An acceptor in a spherical valence band

The Luttinger parameters are γ₁ = 1 and γ₂ = γ₃ = 0.3. With spin-3/2 matrices J, in effective atomic units, H = 0.875p² − 0.3(p·J)² − 1/r. Enclose E, the second level with total angular momentum F = 7/2 and even parity, in the 3D continuum.

Bounds are rounded outwards (lower ones down, upper ones up), and each ε up to which W ≥ 0 is proved is rounded down. Gaps and percentages come from the printed numbers.

The bands' inverse masses are 0.4 and 1.6. The kinetic energy is ½p·Gp for a 12×12 matrix G, whose symmetric choice has eigenvalues −0.2 (×4), 1.3 (×6) and 2.5 (×2). The momenta commute, so 0.6iε_abc J_c can be added to G_ab for free, which makes them 0.4 (×10) and 4 (×2).

The kinetic energy is at least 0.2p², and the sector's second Coulomb level has n = 4, so E ≥ −1/(2·0.4·4²) ≥ −0.07813.

To prove E ≥ ε, show that H − ε has at most one negative eigenvalue. For a share t of the kinetic energy, write H − ε = [t(p² + λ²)/2 − 1/r] + W. The bracket is diagonal in the Sturmians, which are Coulomb functions with the common exponent λ and ⟨1/r⟩ = 1. Its entries are tλn − 1, with n = radial nodes + ℓ + 1, so only the first few are negative. W is a sum of squares ‖Xψ‖². Projecting each Xψ on a few Sturmians can only lower it, and leaves a finite matrix (Bazley–Fox).

Take t = 0.39, λ = 0.53 and ε = −0.05478, so that W = ½p·(G − 0.39)p + 0.0000045. Drop the last term, which is positive. Let c₁ to c₈ be ψ's coefficients on (nℓ) = 3d, 4d, 5d, 5g, 6d, 6g, 7d, 7g. The bracket is nonnegative on all others, and on these it gives
  −0.3799c₁² − 0.1732c₂² + 0.0335c₃² + 0.0335c₄² + 0.2402c₅² + 0.2402c₆² + 0.4469c₇² + 0.4469c₈².
Projected on n ≤ 6, the term in p·(G − t)p adds
  0.6161(c₁ + 0.3844c₂ − 0.06385c₃ + 0.9445c₄ − 0.1251c₅ + 0.3584c₆ − 0.06256c₇ + 0.1401c₈)²
  + 0.6824(c₂ + 0.4016c₃ − 0.04925c₄ − 0.3255c₅ + 0.9325c₆ − 0.1628c₇ + 0.3645c₈)²
  + 0.6224(c₃ − 0.1226c₄ + 0.004468c₅ − 8.489e-4 c₆ − 0.4053c₇ + 0.9075c₈)²
  + 0.01990(c₄ + 0.2090c₆ − 0.04571c₈)²
  + 0.006799(c₅ − 0.1900c₆ + (2/3)c₇ − 0.4456c₈)²
  + 0.01492(c₆ + (√22/11)c₈)²
  + 0.002650(c₇)²
  + 0.01184(c₈)².
The sum has the diagonal 0.236, 0.600, 0.768, 0.614, 0.329, 0.929, 0.575, 1.08. Eliminating c₈ down to c₁ gives the pivots 1.08, 0.504, 0.857, 0.268, 0.574, 0.295, 0.0093, −0.336. With only one negative pivot, E ≥ −0.05478.

Now every square is projected on n ≤ N + 1. The upper bound is Rayleigh–Ritz's on n ≤ N, with its own λ, and both are checked in interval arithmetic.
N | functions | λ | t | lower | upper | gap/binding | seconds, given λ
4 | 2 | 0.55 | 0.366 | −0.0554 | −0.026 | 0.56 | 0.04
5 | 4 | 0.5 | 0.398 | −0.0539 | −0.032 | 0.42 | 0.04
7 | 8 | 0.5 | 0.398 | −0.05236 | −0.05192 | 0.0084 | 0.04
9 | 12 | 0.5 | 0.398 | −0.052257 | −0.052204 | 0.0010 | 0.04
12 | 18 | 0.5 | 0.398 | −0.0522383 | −0.05223412 | 8.0e-5 | 0.04
16 | 26 | 0.8 | 0.16 | −0.05223520 | −0.05223485 | 6.7e-6 | 0.06
22 | 38 | 0.8 | 0.16 | −0.052234974 | −0.052234956 | 3.4e-7 | 0.06
The binding energy obeys 0.052234956 ≤ −E ≤ 0.052234974, and relative gaps use its lower end. The earlier lower bounds fall short of the best upper one by 50% (heaviest mass) and 4.9% (the worked projection).

At N = 12 and λ = 0.5, a small t leaves more Sturmians with tλn < 1, and a large t makes W ≥ 0 fail sooner:
t | 1/(tλ) | W ≥ 0 is proved up to ε = | lower
0.04 | 50.0 | −0.00500 | none found
0.1 | 20.0 | −0.01250 | none found
0.2 | 10.0 | −0.02500 | −0.052268
0.39 | 5.13 | −0.04875 | −0.0522390
0.398 | 5.03 | −0.04975 | −0.0522383

The best Ritz function's moments (uncertified) are ⟨1/r⟩ ≈ 0.104, ⟨r⟩ ≈ 12.4 and ⟨p²⟩ ≈ 0.240. The weights of ℓ = 2 and 4 are 0.6306 and 0.3694.

Other levels, bounded the same way:
sector | level | lower | upper | level − E ≥ | ≤
F = 3/2, even | 1 | −0.751483 | −0.751458 | −0.699249 | −0.699223
F = 3/2, odd | 1 | −0.290022 | −0.290007 | −0.237788 | −0.237772
F = 5/2, odd | 1 | −0.182937 | −0.182919 | −0.130703 | −0.130684
F = 7/2, even | 1 | −0.084855 | −0.084853 | −0.032621 | −0.032618

Varying a factor on γ₂ and γ₃:
factor | binding at least | at most
0.3 | 0.031602 | 0.031604
0.6 | 0.036084 | 0.036086
0.9 | 0.046386 | 0.046390
1 | 0.052234 | 0.052235